Partition function of an Ising spin glass on a prism over a 7-gon

Spins σ = ±1 on sites a to n have H = −ΣJσσ′ over 21 bonds.
J = 1: ab, ah, bc, bi, cd, cj, ef, hi, ij, jk, kl, mn
J = −1: ag, de, dk, el, fg, fm, gn, hn, lm
Bound ln Z at kT = 2.

Bounds are rounded outwards (lower ones down, upper ones up), and the gaps between them come from the printed numbers.

As a trial state, keep only the tree ag, ah, bc, bi, de, ef, fg, hi, ij, jk, kl, lm, mn. Correlations multiply along it, with t = tanh(1/2) = 0.4621, so the other bonds' J⟨σσ⟩ are: ab via hi, t³; cd via bihagfe, −t⁸; cj via bi, t³; dk via efgahij, t⁸; el via fgahijk, −t⁸; fm via gahijkl, t⁸; gn via ahijklm, −t⁸; hn via ijklm, t⁶. Gibbs–Bogoliubov adds (2t³ + t⁶ − t⁸)/T to 14 ln 2 + 13 ln cosh(1/2), so ln Z ≥ 11.368. Retuning the tree's correlations gives 11.431, with bi moving most, to 0.70.

If a random tree contains each bond with probability ρ, then H is the mean of tree models with couplings J/ρ, and convexity bounds ln Z from above. With the two trees
ag, ah, bi, cd, de, ef, fg, fm, hi, ij, jk, kl, mn
ab, ag, bc, bi, cj, dk, ef, el, fg, gn, hn, jk, lm
equally likely, ln Z ≤ 14 ln 2 + 8 ln cosh(1) + 5 ln cosh(1/2) ≤ 13.775. Over all 35,287 spanning trees, ρ is the effective resistance: 41/71 on ah, bi, cj, dk, el, fm, gn; 318/497 on ab, ag, bc, cd, de, ef, fg, hi, hn, ij, jk, kl, lm, mn. That gives 13.556.

Any n sites can hold Σρ ≤ n − 1, and within that limit the best ρ evens out |J|/ρ. The densest part is the whole graph, with Σ|J| = 21 for 13 tree bonds. So ln Z ≤ 14 ln 2 + 13 ln cosh(21/26) ≤ 13.551, whatever the signs.

Splitting Z by the relative signs of some spins merges them into one, which feels the sum of their fields. Each line bounds one branch's ln Z with its own best ρ, after any constant ΣJσσ′/T among the merged spins.
a = n: field b − 2g + m; 13 ln 2 + ln cosh(1) + 10 ln cosh(4/5) + ln cosh(1/2) ≤ 12.4724
a = −n: field b + 2h − m; 13 ln 2 + ln cosh(1) + 10 ln cosh(4/5) + ln cosh(1/2) ≤ 12.4724
a = n = f: field b + e − 3g; 12 ln 2 + ln cosh(3/2) + 8 ln cosh(3/4) + 2 ln cosh(1/2) ≤ 11.4796
a = n = −f: field b − e − g + 2m; 12 ln 2 + ln cosh(1) + 8 ln cosh(13/16) + 2 ln cosh(1/2) ≤ 11.3846
a = −n = f: field b + e − g + 2h − 2m; 12 ln 2 + 2 ln cosh(1) + 8 ln cosh(7/8) + ln cosh(1/2) ≤ 12.0421
a = −n = −f: field b − e + g + 2h; 12 ln 2 + ln cosh(1) + 8 ln cosh(13/16) + 2 ln cosh(1/2) ≤ 11.3846
a = n = f = l: field b − 3g + k − m; 11 ln 2 + ln cosh(3/2) + 6 ln cosh(3/4) + 3 ln cosh(1/2) ≤ 10.39000
a = n = f = −l: field b + 2e − 3g − k + m; 11 ln 2 + ln cosh(3/2) + ln cosh(1) + 6 ln cosh(5/6) + 2 ln cosh(1/2) ≤ 11.03324
a = n = −f = l: field b − 2e − g + k + m; 11 ln 2 + ln cosh(1) + 6 ln cosh(5/6) + 3 ln cosh(1/2) ≤ 10.29791
a = n = −f = −l: field b − g − k + 3m; 11 ln 2 + ln cosh(3/2) + 6 ln cosh(3/4) + 3 ln cosh(1/2) ≤ 10.39000
a = −n = f = l: field b − g + 2h + k − 3m; 11 ln 2 + ln cosh(3/2) + ln cosh(1) + 6 ln cosh(5/6) + 2 ln cosh(1/2) ≤ 11.03324
a = −n = f = −l: field b + 2e − g + 2h − k − m; 11 ln 2 + 2 ln cosh(1) + 6 ln cosh(11/12) + 2 ln cosh(1/2) ≤ 10.96343
a = −n = −f = l: field b − 2e + g + 2h + k − m; 11 ln 2 + 2 ln cosh(1) + 6 ln cosh(11/12) + 2 ln cosh(1/2) ≤ 10.96343
a = −n = −f = −l: field b + g + 2h − k + m; 11 ln 2 + ln cosh(1) + 6 ln cosh(5/6) + 3 ln cosh(1/2) ≤ 10.29791
The table sums Z over these branches and those of further splits, giving each its own retuned tree for the lower bound. The spins are picked greedily for the upper bound, in an untimed search. Gaps are relative to ln Z − 14 ln 2, which by enumeration is 2.400.
spins merged | ln Z ≥ | ln Z ≤ | gap | time
an | 11.600 | 13.166 | 65% | 0.1 s
anf | 11.706 | 13.000 | 54% | 0.2 s
anfl | 11.799 | 12.804 | 42% | 0.3 s
anfld | 11.942 | 12.619 | 28% | 0.6 s
anfldb | 12.035 | 12.397 | 15% | 0.9 s
anfldbj | 12.098 | 12.171 | 3.0% | 0.6 s
anfldbjh | 12.103 | 12.104 | 0.042% | 0.3 s

Of seven rings of 4 bonds, agnh, cdkj, delk, efml and fgnm are frustrated. Enumeration gives the levels −15 (×6), −13 (×40), −11 (×148), −9 (×422), … and ln Z = 12.104. Bethe's choice ρ = 1 gives 12.226, which the bounds already show to be too high. At other temperatures, without branching, ln Z is bounded as follows.
T | tree ≥ | exact | reweighted ≤
8 | 9.80 | 9.87 | 9.97
4 | 10.11 | 10.34 | 10.74
1 | 16.99 | 17.75 | 22.20
1/2 | 31.45 | 31.91 | 42.72